Adsorbed layer on the centred rectangular lattice, with a hard core, V₆ and V₇

The infinite centred rectangular lattice consists of the integer points (x, y) with x + y even, with metric R² = x² + 2y². Each site has an occupation n = 0 or 1, and H = Σ V nᵢnⱼ, counting each pair once, with couplings labelled by symmetry class. No two particles may form a pair of class 1, 2, 3 or 4. The particles model adatoms on the long-bridge sites of a bcc(110) face, ignoring any lower symmetry of the substrate.

class | R² | example | pairs per site
1 | 3 | (0,0) to (1,1) | 2
2 | 4 | (0,0) to (2,0) | 1
3 | 8 | (0,0) to (0,2) | 1
4 | 11 | (0,0) to (3,1) | 2
6 | 16 | (0,0) to (4,0) | 1
7 | 19 | (0,0) to (1,3) | 2

Bound the least energy per site E₀ at each coverage θ from 0 to close packing, for (V₆, V₇) = (−4, −1), (8, −1) and (2, −1).

With spatial averages θ = ⟨n⟩ and P = ⟨nᵢnⱼ⟩, the energy per site is E = V₆P₆ + 2V₇P₇. An inequality that holds in every state of a small cluster can be averaged over all the cluster's symmetry images. That makes it a linear constraint on these moments in any configuration, periodic or not. Below, a, b, c, … are the values on a cluster's sites, in order, and brackets give the classes of their pairs. Coexisting domains of two structures attain the chord between their points (θ, E). Kanamori's method proves a chord to be E₀ by writing E minus the chord as a sum of nonnegative terms.

For (−4, −1), E = −4P₆ − 2P₇. A search of periodic cells suggests these structures, with moments (θ, P₆, P₇):
I: the empty lattice; (0, 0, 0); E = 0
II: particles only where 3x − y ≡ 0 mod 12 (6-site cell); (1/6, 1/6, 1/12); E = −5/6
III: particles only at (0,0), with periods (2,2), (2,−2) (4-site cell); (1/4, 1/4, 0); E = −1

On the pair a (0,0), b (4,0) [in class 6], L₁ = ⟨b(1−a)⟩ = θ − P₆ ≥ 0.
On the triangle a (0,0), b (2,0), c (1,3) [ab excluded; ac, bc in class 7], the integer N = a+b−c has ⟨N⟩ = θ and ⟨N²⟩ = 3θ − 4P₇, so N(N−1) ≥ 0 gives L₂ = θ − 2P₇ ≥ 0.
Chord I–II is exact, as E + 5θ = 4L₁ + L₂ ≥ 0.
On a (1,−1), b (0,0), c (2,0), d (−1,1), e (1,1), f (0,2), g (2,2), add these lines, whose means follow the arrows:
  2a − (b + c + d + e + f + g) → −4θ
  −2(af + ag) → −4P₇
  bg + cf − 2ad → 0, in a further class 5, with R² = 12
Over 13 allowed states the least sum is −1, so L₃ = 1 − 4θ − 4P₇ ≥ 0.
Chord II–III is exact, as E − (−2θ − 1/2) = 4L₁ + (1/2)L₃ ≥ 0.
Also 1/4 − θ = (1/4)L₃ + P₇, so III is close-packed.

So at chemical potential μ the ground state has θ = 1/6 for −5 < μ < −2. A linear program at fixed θ also bounds E₀, starting from the range that the one-site moment leaves each term alone (Fréchet's inequalities). The table gives its bound at the θ of II and III as larger clusters are admitted, and the worst gap there, relative to |E| = 1 of III.

θ | 1/6 | 1/4 | gap
each term alone (Fréchet) | −1 | −3/2 | 50%
plus L on ≤ 3 sites | −5/6 | −5/4 | 25%
plus L on ≤ 7 sites | −5/6 | −1 | 0

For (8, −1), E = 8P₆ − 2P₇. The candidates are:
I: θ = 0, E = 0
IV: particles only where x + 2y ≡ 0 mod 7 (7-site cell); (1/7, 0, 1/14); E = −1/7
V: particles only where 5x − y ≡ 0 mod 12 (6-site cell); (1/6, 0, 0); E = 0
III: θ = 1/4, E = 2

Chord I–IV is exact, as E + θ = L₂ + 8P₆ ≥ 0.
On a (1,−1), b (0,0), c (2,0), d (−1,1), e (1,1), f (3,1), g (0,2), k (2,2), add:
  a − (b + c + d + e + f + g + k) → −6θ
  2df → 2P₆
  −(ag + ak) → −2P₇
  bk + cg − (ad + af) → 0, in class 5
Over 17 allowed states the least sum is −1, so L₄ = 1 − 6θ + 2P₆ − 2P₇ ≥ 0.
Chord IV–V is exact, as E − (6θ − 1) = L₄ + 6P₆ ≥ 0.
Chord V–III is exact, as E − (24θ − 4) = 4L₄ + 6P₇ ≥ 0.
So θ = 1/7 for −1 < μ < 6 and θ = 1/6 for 6 < μ < 24. At θ = 1/4 the linear program's bound, with Fréchet's inequalities always kept, drops from 2 to 0 without L₄. No other single L matters there.

For (2, −1), E = 2P₆ − 2P₇. The candidates are:
I: θ = 0, E = 0
IV: θ = 1/7, E = −1/7
III: θ = 1/4, E = 1/2

Chord I–IV is exact, as E + θ = L₂ + 2P₆ ≥ 0.
Chord IV–III is exact, as E − (6θ − 1) = L₄ ≥ 0.
So θ = 1/7 for −1 < μ < 6. At θ = 1/4 the linear program's bound drops from 1/2 to 0 without L₄. No other single L matters there.

The searches whose results were kept took 0.1 s, with candidate clusters and inequalities already listed.